# Anderson's bound from overlapping clusters, with boundary terms: one C–C π bond and three empty orbitals of lithium acetylide

Lithium acetylide (C₂HLi, SMILES [Li]C#C, with its heavy atoms numbered from the left). It lies along z. Bond lengths in Å: C2–C3 1.21. We keep 2 electrons in 5 atom-centred combinations of RHF/def2-SVP orbitals, and freeze the other 14. They are 1 = py(C2), 2 = py(C3), 3 = sp(Li), 4 = px(Li), 5 = py(Li). Only the Coulomb integrals (pp|qq) and the larger exchange integrals (pq|pq) are kept, and the mean field of the others is included in h. Off-diagonal elements of h that are smaller than 40 millihartree are dropped.

H = Σ h_pq E_pq + ½ Σ (pq|rs) (E_pq E_rs − δ_qr E_ps), where E_pq = a†_p↑ a_q↑ + a†_p↓ a_q↓. It is defined by these rounded integrals, in units of 5 millihartree, with h_pq = h_qp and (pq|rs) = (qp|rs) = (rs|pq). Any others are zero.
h11 = −118, h22 = −128, h33 = −49, h44 = −46, h55 = −46, h12 = −37, h15 = −14
(11|11) = 128, (11|22) = 71, (11|33) = 32, (11|44) = 43, (11|55) = 43, (22|22) = 123, (22|33) = 24, (22|44) = 32, (22|55) = 30, (33|33) = 60, (33|44) = 47, (33|55) = 47, (44|44) = 53, (44|55) = 46, (55|55) = 53
(34|34) = 7, (35|35) = 7

Proved bounds are rounded outwards, and the gaps between them come from the printed numbers. Means, estimates and other approximate numbers below are rounded one at a time, so a list of them can miss its exact total in the last digit, and one that shows as zero may just be small. The bounds and gains that are used to compare choices come from unrounded coefficients, so a proof with rounded ones can differ from them. Choices that are combined are tuned again together, so their gains do not simply add.

The aim is to bound the lowest energy E of 2 electrons from below. If H is a sum of terms H_c on small clusters, and each has the lowest level e_c, then every H_c − e_c is a sum of squares, and E ≥ Σ e_c. Let z1 = E_11 − 1 be the excess of electrons in orbital 1, S1 its spin, T12 = E_12 + E_21 a hop and P12 = (E_12² + E_21²)/2 a pair hop, and so on.

## A trial state

For an upper bound use a Gutzwiller state ψ. Start from the determinant with these molecular orbitals, given as unnormalized combinations of orbitals 1 to 5:
two electrons in (14, 20, 0, 0, 3)
Expand it in occupations of the original orbitals, and multiply each term by g_p for every doubly occupied p, with g = (0.9, 0.55, 1, 1, 0.7).
Summing exactly over its determinants gives ⟨z⟩ ≈ (−0.10, 0.06, −1.00, −1.00, −0.96) and E ≤ −230.17.

## Making H short-ranged

Choose a few clusters so that every hop and exchange integral lies in one, preferring those whose couplings are strong and share an orbital: A = {1, 2, 5}, B = {1, 3, 5} and C = {3, 4, 5}. We allow at most four clusters of three orbitals, and stop sooner if an extra one would add little in that respect.
In terms of the z, H has the constant 21, the linear terms 135 z1 + 90.5 z2 + 124 z3 + 145 z4 + 143 z5, and the repulsion ½ Σ J_pq z_p z_q, with J_pq = (pp|qq) − ½ (pq|pq) for p ≠ q and J_pp = (pp|pp). An exchange integral also contributes (pq|pq)(P_pq − 2 S_p·S_q). The repulsion reaches beyond the clusters, so split it into a part that fits inside them and a long-ranged part W(z) that is a sum of squares when the charges add up to zero. The more is kept inside, the less is lost with W. Tuned numerically for clusters that share each term equally, and rounded, the part inside is
16.6 z1² + 20.5 z2² + 16 z3² − 6.9 z4² + 2.2 z5² − 14.6 z1 z2 + 8.4 z1 z3 − 21.9 z1 z5 − 28.7 z2 z5 + 8.4 z3 z4 + 18.2 z3 z5 + 4.1 z4 z5
Exact elimination shows that the rest, W, is nonnegative for charges that add up to zero. So W(z − m) ≥ 0 for m = (−0.1, 0.1, −1, −1, −1), which is near ⟨z⟩ and has the same sum as z. Dropping that square leaves W(z) − W(z − m), which has at most a constant and terms that are linear in z. Since Σ z = −3, we can also take a tuned chemical potential μ = −15.4 from every linear term and put it in the constant, which matters because the number of electrons in a cluster is not fixed. Then
H ≥ −108.508 + 17.98 z1 − 9.16 z2 + 51.04 z3 + 15.5 z4 + 41.98 z5 + 16.6 z1² + 20.5 z2² + 16 z3² − 6.9 z4² + 2.2 z5² − 14.6 z1 z2 + 8.4 z1 z3 − 21.9 z1 z5 − 28.7 z2 z5 + 8.4 z3 z4 + 18.2 z3 z5 + 4.1 z4 z5 − 37 T12 − 14 T15 − 14 S3·S4 + 7 P34 − 14 S3·S5 + 7 P35

## Equal shares

Divide each term about equally among the clusters that contain it:
HA = 9 z1 − 9.16 z2 + 14 z5 + 8.3 z1² + 20.5 z2² + 0.7 z5² − 14.6 z1 z2 − 37 T12 − 10.9 z1 z5 − 7 T15 − 28.7 z2 z5
HB = 8.98 z1 + 25.5 z3 + 14 z5 + 8.3 z1² + 8 z3² + 0.7 z5² + 8.4 z1 z3 − 11 z1 z5 − 7 T15 + 9.1 z3 z5 − 7 S3·S5 + 3.5 P35
HC = 25.54 z3 + 15.5 z4 + 13.98 z5 + 8 z3² − 6.9 z4² + 0.8 z5² + 8.4 z3 z4 − 14 S3·S4 + 7 P34 + 9.1 z3 z5 − 7 S3·S5 + 3.5 P35 + 4.1 z4 z5

| cluster | lowest level, rounded down, with its three best numbers of electrons |
| --- | --- |
| A | −56.44 with 1 (doublet); −69.83 with 2 (singlet); −57.67 with 3 (doublet) |
| B | −24.98 with 0 (singlet); −24.98 with 1 (doublet); −24.91 with 2 (singlet) |
| C | −31.52 with 0 (singlet); −31.54 with 1 (doublet); −31.52 with 2 (singlet) |

So E ≥ −108.508 − 69.83 − 24.98 − 31.54 = −234.858.

## Where the clusters disagree

The bound can be low because we dropped a square, or because the separate ground states of the clusters fail to fit together into one state of all the electrons. To fit, they must at least agree about the orbitals that they share. We compare seven types of operator on those orbitals: charges, squared charges, products of charges, hops, spin couplings, pair hops and hops times charges, by which we mean (z_p + z_q) T_pq. The lowest levels are tied in B, so there we pick one of the ground states. Here are the means in those ground states, for up to three operators of each type, on which they differ most.

| operator | in each cluster | in ψ |
| --- | --- | --- |
| z1 | −0.01 in A, −1.00 in B | −0.10 |
| z5 | −0.98 in A, −1.00 in B, 0.00 in C | −0.96 |
| z1² | 0.37 in A, 1.00 in B | 0.35 |
| z5² | 0.98 in A, 1.00 in B, 0.00 in C | 0.96 |
| z1 z5 | −0.01 in A, 1.00 in B | 0.07 |
| T15 | 0.31 in A, 0.00 in B | 0.40 |
| (z1 + z5) T15 | −0.20 in A, 0.00 in B | −0.27 |
| z3 z5 | 1.00 in B, 0.00 in C | 0.96 |

Adding x times an operator to one cluster and taking it from another leaves the sum unchanged. To first order it raises the bound by x times the difference of the means, so it should be added where its mean is larger. But that holds only until another level of a cluster becomes its lowest, which can be almost at once, as tuning μ tends to leave two levels nearly tied. So the means are only a guide. Even operators that aren't in H can be moved.

Here is the bound when some types of operator may be moved in the best way, with μ and the split of the repulsion tuned again each time (computed, not proved). With exactly equal shares it is about −234.76, and all the types together would give about −230.22. To find which of them matter, add them one at a time, best first. Stop at four, or once all the rest would gain less than 1 millihartree or 8% of the remaining gap to the upper bound. Besides rounding, two things can make a proof fall short of these bounds: its tuning favours small coefficients, and leaves W a safety margin.

Alone: charges, −230.23; squared charges, −232.64; products of charges, −232.71; hops, −234.26; spin couplings, −234.74; pair hops, −234.65; hops times charges, −234.04. Take the charges.

## A second bound

Tuned again for that choice, and rounded, the part inside is
z1² + 11.4 z2² + 21.5 z3² − 1.8 z4² + 30 z5² − 42 z1 z2 − 3.3 z1 z3 − 16.2 z1 z5 − 16.4 z2 z5 + 7.6 z3 z4 + 69.4 z3 z5 + 63.3 z4 z5
Exact elimination shows that the new W is also nonnegative for charges that add up to zero. With the same m, and μ = −3.4,
H ≥ 1.689 − 0.4 z1 − 9.78 z2 + 99.27 z3 + 72.1 z4 + 195.32 z5 + z1² + 11.4 z2² + 21.5 z3² − 1.8 z4² + 30 z5² − 42 z1 z2 − 3.3 z1 z3 − 16.2 z1 z5 − 16.4 z2 z5 + 7.6 z3 z4 + 69.4 z3 z5 + 63.3 z4 z5 − 37 T12 − 14 T15 − 14 S3·S4 + 7 P34 − 14 S3·S5 + 7 P35

Letting the charges move, and rounding, gives
HA = 8.8 z1 − 9.78 z2 + 20.4 z5 + 0.5 z1² + 11.4 z2² + 10 z5² − 42 z1 z2 − 37 T12 − 8.1 z1 z5 − 7 T15 − 16.4 z2 z5
HB = −9.2 z1 + 46.2 z3 + 66.9 z5 + 0.5 z1² + 10.8 z3² + 10 z5² − 3.3 z1 z3 − 8.1 z1 z5 − 7 T15 + 34.7 z3 z5 − 7 S3·S5 + 3.5 P35
HC = 53.07 z3 + 72.1 z4 + 108.02 z5 + 10.7 z3² − 1.8 z4² + 10 z5² + 7.6 z3 z4 − 14 S3·S4 + 7 P34 + 34.7 z3 z5 − 7 S3·S5 + 3.5 P35 + 63.3 z4 z5

| cluster | lowest level, rounded down, with its three best numbers of electrons |
| --- | --- |
| A | −64.02 with 0 (singlet); −55.39 with 1 (doublet); −64.06 with 2 (singlet) |
| B | −59.3 with 0 (singlet); −59.23 with 1 (doublet); −59.24 with 2 (singlet) |
| C | −108.69 with 0 (singlet); −108.67 with 1 (doublet); −108.64 with 2 (singlet) |

So E ≥ 1.689 − 64.06 − 59.3 − 108.69 = −230.361.

The lower bound is at most 0.20 below the upper bound. Evaluating each nonnegative part in ψ shows where that slack lies.

| part | slack |
| --- | --- |
| the dropped square W(z − m) | 0.04 |
| cluster A, above its lowest level | 0.04 |
| cluster B, above its lowest level | 0.10 |
| cluster C, above its lowest level | 0.00 |
| rounding of the total and of the rows above | 0.02 |

## Result

So, rounding outwards, −230.37 ≤ E ≤ −230.17 is proved for this Hamiltonian. The window is 0.20 wide (about 1.0 millihartree). Diagonalizing in floating point gives E ≈ −230.22, which isn't part of the proof.

# The same method for H₆⁻ on a square lattice with spacing 1.55 Å

H₆⁻, on the sites (0,1), (1,1), (1,2), (2,1), (3,0), (3,1) of a square lattice with spacing 1.55 Å. We keep all 7 electrons, in 6 atom-centred combinations of ROHF/6-31G orbitals of the doublet. They are 1 = s(H1), 2 = s(H2), 3 = s(H3), 4 = s(H4), 5 = s(H5), 6 = s(H6). Only the Coulomb integrals (pp|qq) are kept, and the mean field of the others is included in h. Off-diagonal elements of h that are smaller than 30 millihartree are dropped.

H = Σ h_pq E_pq + ½ Σ (pq|rs) (E_pq E_rs − δ_qr E_ps), where E_pq = a†_p↑ a_q↑ + a†_p↓ a_q↓. It is defined by these rounded integrals, in units of 10 millihartree, with h_pq = h_qp and (pq|rs) = (qp|rs) = (rs|pq). Any others are zero.
h11 = −144, h22 = −178, h33 = −154, h44 = −178, h55 = −143, h66 = −158, h12 = −12, h14 = 4, h23 = −10, h24 = −13, h46 = −12, h56 = −11
(11|11) = 61, (11|22) = 32, (11|33) = 23, (11|44) = 17, (11|55) = 11, (11|66) = 11, (22|22) = 72, (22|33) = 31, (22|44) = 33, (22|55) = 15, (22|66) = 17, (33|33) = 64, (33|44) = 23, (33|55) = 12, (33|66) = 15, (44|44) = 66, (44|55) = 23, (44|66) = 32, (55|55) = 64, (55|66) = 32, (66|66) = 70

The aim is to bound the lowest energy E of 7 electrons from below.

## A trial state

For an upper bound use a Gutzwiller state ψ. Start from the determinant with these molecular orbitals, given as unnormalized combinations of orbitals 1 to 6:
two electrons in each of (−9, 26, 18, 50, −5, 20), (2, −5, −6, 0, 50, 26) and (50, 22, 18, −7, 6, −4)
one up electron in (−19, −5, 50, −16, 8, −4)
Expand it in occupations of the original orbitals, and multiply each term by g_p for every doubly occupied p, with g = (0.45, 0.75, 0.4, 0.65, 0.35, 0.7).
Summing exactly over its determinants gives ⟨z⟩ ≈ (0.38, 0.00, 0.04, 0.37, 0.19, 0.02) and E ≤ −664.89.

## Making H short-ranged

Choose a few clusters so that every hop and exchange integral lies in one, preferring those whose couplings are strong and share an orbital: A = {1, 2, 4}, B = {2, 3, 4}, C = {2, 4, 6} and D = {4, 5, 6}. We allow at most four clusters of three orbitals, and stop sooner if an extra one would add little in that respect.
In terms of the z, H has the constant −628, the linear terms −19.5 z1 − 14 z2 − 18 z3 − 17 z4 − 18 z5 − 16 z6, and the repulsion ½ Σ J_pq z_p z_q, with J_pq = (pp|qq). The repulsion reaches beyond the clusters, so split it into a part that fits inside them and a long-ranged part W(z) that is a sum of squares when the charges add up to zero. Tuned numerically for clusters that share each term equally, and rounded, the part inside is
23.7 z1² + 4.4 z2² + 14.1 z3² + 19.2 z4² + 12.2 z5² + 21.4 z6² − 1.6 z1 z2 − 2 z1 z4 − 17.5 z2 z3 − 3.4 z2 z4 − 2.9 z2 z6 − 4.5 z3 z4 − 0.8 z4 z5 + 8.9 z4 z6
Exact elimination shows that the rest, W, is nonnegative for charges that add up to zero. So W(z − m) ≥ 0 for m = (0.4, 0, 0, 0.4, 0.2, 0), which is near ⟨z⟩ and has the same sum as z. Dropping that square leaves W(z) − W(z − m), which has at most a constant and terms that are linear in z. Since Σ z = 1, we can also take a tuned chemical potential μ = 13.2 from every linear term and put it in the constant, which matters because the number of electrons in a cluster is not fixed. Then
H ≥ −624.712 − 17.46 z1 + 3.8 z2 − 8.6 z3 − 6.8 z4 − 9.36 z5 − 9.16 z6 + 23.7 z1² + 4.4 z2² + 14.1 z3² + 19.2 z4² + 12.2 z5² + 21.4 z6² − 1.6 z1 z2 − 2 z1 z4 − 17.5 z2 z3 − 3.4 z2 z4 − 2.9 z2 z6 − 4.5 z3 z4 − 0.8 z4 z5 + 8.9 z4 z6 − 12 T12 + 4 T14 − 10 T23 − 13 T24 − 12 T46 − 11 T56

## Equal shares

Divide each term about equally among the clusters that contain it:
HA = −17.46 z1 + 1.3 z2 − 1.7 z4 + 23.7 z1² + 1.5 z2² + 4.8 z4² − 1.6 z1 z2 − 12 T12 − 2 z1 z4 + 4 T14 − 1.1 z2 z4 − 4.3 T24
HB = 1.3 z2 − 8.6 z3 − 1.7 z4 + 1.5 z2² + 14.1 z3² + 4.8 z4² − 17.5 z2 z3 − 10 T23 − 1.1 z2 z4 − 4.3 T24 − 4.5 z3 z4
HC = 1.2 z2 − 1.7 z4 − 4.6 z6 + 1.4 z2² + 4.8 z4² + 10.7 z6² − 1.2 z2 z4 − 4.4 T24 − 2.9 z2 z6 + 4.5 z4 z6 − 6 T46
HD = −1.7 z4 − 9.36 z5 − 4.56 z6 + 4.8 z4² + 12.2 z5² + 10.7 z6² − 0.8 z4 z5 + 4.4 z4 z6 − 6 T46 − 11 T56

| cluster | lowest level, rounded down, with its three best numbers of electrons |
| --- | --- |
| A | −9.77 with 2 (singlet); −18.16 with 3 (doublet); −19.73 with 4 (singlet) |
| B | −11.71 with 3 (doublet); −11.69 with 4 (singlet); −11.7 with 6 (singlet) |
| C | −9.07 with 2 (singlet); −10.09 with 3 (doublet); −8.88 with 4 (singlet) |
| D | −9.21 with 2 (singlet); −16.26 with 3 (doublet); −16.24 with 4 (singlet) |

So E ≥ −624.712 − 19.73 − 11.71 − 10.09 − 16.26 = −682.502.

## Where the clusters disagree

The bound can be low because we dropped a square, or because the separate ground states of the clusters fail to fit together into one state of all the electrons. Here are the means in those ground states, for up to three operators of each type, on which they differ most.

| operator | in each cluster | in ψ |
| --- | --- | --- |
| z2 | 0.04 in A, −0.10 in B, −0.10 in C | 0.00 |
| z4 | 0.60 in A, 0.02 in B, 0.00 in C, −0.08 in D | 0.37 |
| z6 | 0.10 in C, −0.02 in D | 0.02 |
| z2² | 0.43 in A, 0.29 in B, 0.20 in C | 0.37 |
| z4² | 0.63 in A, 0.15 in B, 0.37 in C, 0.17 in D | 0.48 |
| z6² | 0.26 in C, 0.34 in D | 0.29 |
| z2 z4 | −0.18 in A, −0.13 in B, −0.16 in C | −0.13 |
| T24 | 1.23 in A, 0.97 in B, 1.12 in C | 1.12 |
| S2·S4 | −0.14 in A, −0.18 in B, −0.22 in C | −0.15 |
| (z2 + z4) T24 | 0.53 in A, −0.05 in B, −0.10 in C | 0.30 |
| z4 z6 | −0.21 in C, −0.12 in D | −0.08 |
| T46 | 1.45 in C, 0.97 in D | 0.88 |
| S4·S6 | −0.36 in C, −0.16 in D | −0.10 |
| P46 | 0.20 in C, 0.11 in D | 0.06 |
| (z4 + z6) T46 | 0.10 in C, −0.10 in D | 0.29 |

Here is the bound when some types of operator may be moved in the best way, with μ and the split of the repulsion tuned again each time (computed, not proved). With exactly equal shares it is about −682.40, and all the types together would give about −675.86.

Alone: charges, −680.26; squared charges, −680.94; products of charges, −682.21; hops, −682.05; spin couplings, −681.57; pair hops, −682.21; hops times charges, −680.91. Take the charges.

Adding next: squared charges, −678.62; products of charges, −680.19; hops, −679.85; spin couplings, −679.06; pair hops, −680.07; hops times charges, −680.20. Take the squared charges.

Adding next: products of charges, −677.60; hops, −676.32; spin couplings, −677.49; pair hops, −677.78; hops times charges, −678.29. Take the hops.

## A second bound

Tuned again for that choice, and rounded, the part inside is
20.3 z1² + 18.5 z2² + 17.4 z3² + 14.1 z4² + 30.8 z5² + 33.9 z6² + 6.1 z1 z2 − 11.4 z1 z4 − z2 z3 − 3 z2 z4 − 0.9 z2 z6 − 10.1 z3 z4 + 4.9 z4 z5 + 12.2 z4 z6 + 31 z5 z6
Exact elimination shows that the new W is also nonnegative for charges that add up to zero. With the same m, and μ = 14.8,
H ≥ −624.776 − 12.58 z1 − 1.04 z2 − 7.96 z3 − 1.7 z4 − 20.68 z5 − 18.28 z6 + 20.3 z1² + 18.5 z2² + 17.4 z3² + 14.1 z4² + 30.8 z5² + 33.9 z6² + 6.1 z1 z2 − 11.4 z1 z4 − z2 z3 − 3 z2 z4 − 0.9 z2 z6 − 10.1 z3 z4 + 4.9 z4 z5 + 12.2 z4 z6 + 31 z5 z6 − 12 T12 + 4 T14 − 10 T23 − 13 T24 − 12 T46 − 11 T56

Letting the charges, squared charges and hops move, and rounding, gives
HA = −12.58 z1 − 0.4 z2 + 5.8 z4 + 20.3 z1² + 13.1 z2² + 2 z4² + 6.1 z1 z2 − 12 T12 − 11.4 z1 z4 + 4 T14 − z2 z4 − 6.9 T24
HB = −0.9 z2 − 7.96 z3 + 1.8 z4 + 5.4 z2² + 17.4 z3² + 0.8 z4² − z2 z3 − 10 T23 − z2 z4 − 5.4 T24 − 10.1 z3 z4
HC = 0.26 z2 − 3.1 z4 − 2.8 z6 + 3.2 z4² + 3 z6² − z2 z4 − 0.7 T24 − 0.9 z2 z6 + 6.1 z4 z6 − 0.2 T46
HD = −6.2 z4 − 20.68 z5 − 15.48 z6 + 8.1 z4² + 30.8 z5² + 30.9 z6² + 4.9 z4 z5 + 6.1 z4 z6 − 11.8 T46 + 31 z5 z6 − 11 T56

| cluster | lowest level, rounded down, with its three best numbers of electrons |
| --- | --- |
| A | −18.32 with 2 (singlet); −18.32 with 3 (doublet); −18.32 with 4 (singlet) |
| B | −14.27 with 2 (singlet); −14.3 with 3 (doublet); −14.29 with 4 (singlet) |
| C | −0.82 with 3 (doublet); −0.83 with 4 (singlet); −0.79 with 5 (doublet) |
| D | −0.82 with 2 (singlet); −18.23 with 3 (doublet); −18.23 with 4 (singlet) |

So E ≥ −624.776 − 18.32 − 14.3 − 0.83 − 18.23 = −676.456.

The lower bound is at most 11.57 below the upper bound.

| part | slack |
| --- | --- |
| the dropped square W(z − m) | 0.85 |
| cluster A, above its lowest level | 2.23 |
| cluster B, above its lowest level | 6.34 |
| cluster C, above its lowest level | 0.75 |
| cluster D, above its lowest level | 1.40 |

## Result

So, rounding outwards, −676.46 ≤ E ≤ −664.89 is proved for this Hamiltonian. The window is 11.57 wide (about 116 millihartree). Diagonalizing in floating point gives E ≈ −665.50, which isn't part of the proof.

# The same method for H₆⁻ on a square lattice with spacing 2.35 Å

H₆⁻, on the sites (0,1), (1,1), (1,2), (2,1), (3,0), (3,1) of a square lattice with spacing 2.35 Å. We keep all 7 electrons, in 6 atom-centred combinations of ROHF/6-31G orbitals of the doublet. They are 1 = s(H1), 2 = s(H2), 3 = s(H3), 4 = s(H4), 5 = s(H5), 6 = s(H6). Only the Coulomb integrals (pp|qq) are kept, and the mean field of the others is included in h. Off-diagonal elements of h that are smaller than 30 millihartree are dropped.

H = Σ h_pq E_pq + ½ Σ (pq|rs) (E_pq E_rs − δ_qr E_ps), where E_pq = a†_p↑ a_q↑ + a†_p↓ a_q↓. It is defined by these rounded integrals, in units of 10 millihartree, with h_pq = h_qp and (pq|rs) = (qp|rs) = (rs|pq). Any others are zero.
h11 = −115, h22 = −140, h33 = −122, h44 = −139, h55 = −114, h66 = −125, h12 = −5, h23 = −4, h24 = −5, h46 = −5, h56 = −5
(11|11) = 59, (11|22) = 23, (11|33) = 16, (11|44) = 12, (11|55) = 7, (11|66) = 8, (22|22) = 63, (22|33) = 22, (22|44) = 23, (22|55) = 10, (22|66) = 11, (33|33) = 63, (33|44) = 16, (33|55) = 8, (33|66) = 10, (44|44) = 60, (44|55) = 16, (44|66) = 23, (55|55) = 60, (55|66) = 23, (66|66) = 62

The aim is to bound the lowest energy E of 7 electrons from below.

## A trial state

For an upper bound use a Gutzwiller state ψ. Start from the determinant with these molecular orbitals, given as unnormalized combinations of orbitals 1 to 6:
two electrons in each of (−8, 22, 13, 50, −8, 20), (2, −4, −3, 1, 50, 24) and (50, 19, 13, −4, 4, −4)
one up electron in (−14, −2, 50, −12, 5, −3)
Expand it in occupations of the original orbitals, and multiply each term by g_p for every doubly occupied p, with g = (0.15, 0.5, 0.2, 0.3, 0.15, 0.45).
Summing exactly over its determinants gives ⟨z⟩ ≈ (0.16, 0.21, 0.02, 0.31, 0.11, 0.18) and E ≤ −530.41.

## Making H short-ranged

Choose a few clusters so that every hop and exchange integral lies in one, preferring those whose couplings are strong and share an orbital: A = {1, 2, 3}, B = {1, 2, 4}, C = {2, 4, 6} and D = {4, 5, 6}. We allow at most four clusters of three orbitals, and stop sooner if an extra one would add little in that respect.
In terms of the z, H has the constant −527, the linear terms −19.5 z1 − 19.5 z2 − 18.5 z3 − 19 z4 − 20 z5 − 19 z6, and the repulsion ½ Σ J_pq z_p z_q, with J_pq = (pp|qq). The repulsion reaches beyond the clusters, so split it into a part that fits inside them and a long-ranged part W(z) that is a sum of squares when the charges add up to zero. Tuned numerically for clusters that share each term equally, and rounded, the part inside is
26.3 z1² + 22.6 z2² + 20.2 z3² + 22.4 z4² + 23.7 z5² + 24.6 z6² + 11.5 z1 z2 + 4 z1 z3 + 1.3 z1 z4 + 2.5 z2 z3 + 7.3 z2 z4 − 0.5 z2 z6 + 4.1 z4 z5 + 10.2 z4 z6 + 10.5 z5 z6
Exact elimination shows that the rest, W, is nonnegative for charges that add up to zero. So W(z − m) ≥ 0 for m = (0.2, 0.2, 0, 0.3, 0.1, 0.2), which is near ⟨z⟩ and has the same sum as z. Dropping that square leaves W(z) − W(z − m), which has at most a constant and terms that are linear in z. Since Σ z = 1, we can also take a tuned chemical potential μ = 10.7 from every linear term and put it in the constant, which matters because the number of electrons in a cluster is not fixed. Then
H ≥ −522.326 − 21.11 z1 − 16.33 z2 − 15.3 z3 − 16.11 z4 − 19.97 z5 − 18.15 z6 + 26.3 z1² + 22.6 z2² + 20.2 z3² + 22.4 z4² + 23.7 z5² + 24.6 z6² + 11.5 z1 z2 + 4 z1 z3 + 1.3 z1 z4 + 2.5 z2 z3 + 7.3 z2 z4 − 0.5 z2 z6 + 4.1 z4 z5 + 10.2 z4 z6 + 10.5 z5 z6 − 5 T12 − 4 T23 − 5 T24 − 5 T46 − 5 T56

## Equal shares

Divide each term about equally among the clusters that contain it:
HA = −10.6 z1 − 5.4 z2 − 15.3 z3 + 13.2 z1² + 7.5 z2² + 20.2 z3² + 5.8 z1 z2 − 2.5 T12 + 4 z1 z3 + 2.5 z2 z3 − 4 T23
HB = −10.51 z1 − 5.4 z2 − 5.4 z4 + 13.1 z1² + 7.5 z2² + 7.5 z4² + 5.7 z1 z2 − 2.5 T12 + 1.3 z1 z4 + 3.6 z2 z4 − 2.5 T24
HC = −5.53 z2 − 5.4 z4 − 9.1 z6 + 7.6 z2² + 7.5 z4² + 12.3 z6² + 3.7 z2 z4 − 2.5 T24 − 0.5 z2 z6 + 5.1 z4 z6 − 2.5 T46
HD = −5.31 z4 − 19.97 z5 − 9.05 z6 + 7.4 z4² + 23.7 z5² + 12.3 z6² + 4.1 z4 z5 + 5.1 z4 z6 − 2.5 T46 + 10.5 z5 z6 − 5 T56

| cluster | lowest level, rounded down, with its three best numbers of electrons |
| --- | --- |
| A | −3.24 with 3 (doublet); −3.18 with 4 (singlet); 6.06 with 5 (doublet) |
| B | −2.63 with 3 (doublet); −2.78 with 4 (singlet); 3.58 with 5 (doublet) |
| C | −2.59 with 3 (doublet); −2.7 with 4 (singlet); 2.73 with 5 (doublet) |
| D | −4.5 with 3 (doublet); −4.47 with 4 (singlet); 4.9 with 5 (doublet) |

So E ≥ −522.326 − 3.24 − 2.78 − 2.7 − 4.5 = −535.546.

## Where the clusters disagree

The bound can be low because we dropped a square, or because the separate ground states of the clusters fail to fit together into one state of all the electrons. Here are the means in those ground states, for up to three operators of each type, on which they differ most.

| operator | in each cluster | in ψ |
| --- | --- | --- |
| z2 | −0.08 in A, 0.22 in B, 0.45 in C | 0.21 |
| z4 | 0.41 in B, 0.21 in C, −0.03 in D | 0.31 |
| z6 | 0.33 in C, −0.07 in D | 0.18 |
| z1² | 0.05 in A, 0.38 in B | 0.19 |
| z2² | 0.14 in A, 0.42 in B, 0.47 in C | 0.30 |
| z4² | 0.42 in B, 0.43 in C, 0.05 in D | 0.36 |
| z1 z2 | −0.05 in A, −0.09 in B | −0.04 |
| T12 | 0.64 in A, 1.18 in B | 0.97 |
| S1·S2 | −0.27 in A, −0.24 in B | −0.40 |
| (z1 + z2) T12 | −0.01 in A, 0.58 in B | 0.35 |
| S2·S4 | −0.20 in B, −0.17 in C | −0.13 |
| (z2 + z4) T24 | 0.62 in B, 0.66 in C | 0.49 |
| z4 z6 | −0.11 in C, −0.04 in D | −0.02 |
| T46 | 1.20 in C, 0.53 in D | 0.81 |
| S4·S6 | −0.26 in C, −0.16 in D | −0.13 |
| (z4 + z6) T46 | 0.53 in C, −0.06 in D | 0.46 |

Here is the bound when some types of operator may be moved in the best way, with μ and the split of the repulsion tuned again each time (computed, not proved). With exactly equal shares it is about −535.45, and all the types together would give about −533.33.

Alone: charges, −534.80; squared charges, −535.07; products of charges, −535.33; hops, −535.06; spin couplings, −535.40; pair hops, −535.44; hops times charges, −535.10. Take the charges.

Adding next: squared charges, −533.65; products of charges, −534.74; hops, −534.75; spin couplings, −534.71; pair hops, −534.79; hops times charges, −534.66. Take the squared charges.

Adding next: products of charges, −533.52; hops, −533.50; spin couplings, −533.57; pair hops, −533.51; hops times charges, −533.53. Take the hops.

## A second bound

Tuned again for that choice, and rounded, the part inside is
23.5 z1² + 22.1 z2² + 23.7 z3² + 21.6 z4² + 28.9 z5² + 28.6 z6² + 8 z1 z2 + 2.9 z1 z3 − 2.2 z1 z4 + 5 z2 z3 + 5.3 z2 z4 − 0.6 z2 z6 + 6.8 z4 z5 + 12.3 z4 z6 + 20 z5 z6
Exact elimination shows that the new W is also nonnegative for charges that add up to zero. With the same m, and μ = 11.8,
H ≥ −521.295 − 19.34 z1 − 15.91 z2 − 16.68 z3 − 16.32 z4 − 24.82 z5 − 22.41 z6 + 23.5 z1² + 22.1 z2² + 23.7 z3² + 21.6 z4² + 28.9 z5² + 28.6 z6² + 8 z1 z2 + 2.9 z1 z3 − 2.2 z1 z4 + 5 z2 z3 + 5.3 z2 z4 − 0.6 z2 z6 + 6.8 z4 z5 + 12.3 z4 z6 + 20 z5 z6 − 5 T12 − 4 T23 − 5 T24 − 5 T46 − 5 T56

Letting the charges, squared charges and hops move, and rounding, gives
HA = −11.7 z1 − 6.7 z2 − 16.68 z3 + 14.1 z1² + 9.2 z2² + 23.7 z3² + 4 z1 z2 − 3.1 T12 + 2.9 z1 z3 + 5 z2 z3 − 4 T23
HB = −7.64 z1 − 6.1 z2 − 2.8 z4 + 9.4 z1² + 8.5 z2² + 4.4 z4² + 4 z1 z2 − 1.9 T12 − 2.2 z1 z4 + 2.6 z2 z4 − 2.3 T24
HC = −3.11 z2 − 8.2 z4 − 3.4 z6 + 4.4 z2² + 9.8 z4² + 4.7 z6² + 2.7 z2 z4 − 2.7 T24 − 0.6 z2 z6 + 6.2 z4 z6 − 1.6 T46
HD = −5.32 z4 − 24.82 z5 − 19.01 z6 + 7.4 z4² + 28.9 z5² + 23.9 z6² + 6.8 z4 z5 + 6.1 z4 z6 − 3.4 T46 + 20 z5 z6 − 5 T56

| cluster | lowest level, rounded down, with its three best numbers of electrons |
| --- | --- |
| A | −3.18 with 3 (doublet); −3.21 with 4 (singlet); 5.89 with 5 (doublet) |
| B | −2.24 with 3 (doublet); −2.24 with 4 (singlet); −0.04 with 5 (doublet) |
| C | −2.88 with 3 (doublet); −2.8 with 4 (singlet); 0.61 with 5 (doublet) |
| D | −4 with 3 (doublet); −4.02 with 4 (singlet); 7.73 with 5 (doublet) |

So E ≥ −521.295 − 3.21 − 2.24 − 2.88 − 4.02 = −533.645.

The lower bound is at most 3.24 below the upper bound.

| part | slack |
| --- | --- |
| the dropped square W(z − m) | 0.14 |
| cluster A, above its lowest level | 1.05 |
| cluster B, above its lowest level | 0.57 |
| cluster C, above its lowest level | 1.11 |
| cluster D, above its lowest level | 0.36 |
| rounding of the total and of the rows above | 0.01 |

## Result

So, rounding outwards, −533.65 ≤ E ≤ −530.41 is proved for this Hamiltonian. The window is 3.24 wide (about 32 millihartree). Diagonalizing in floating point gives E ≈ −530.86, which isn't part of the proof.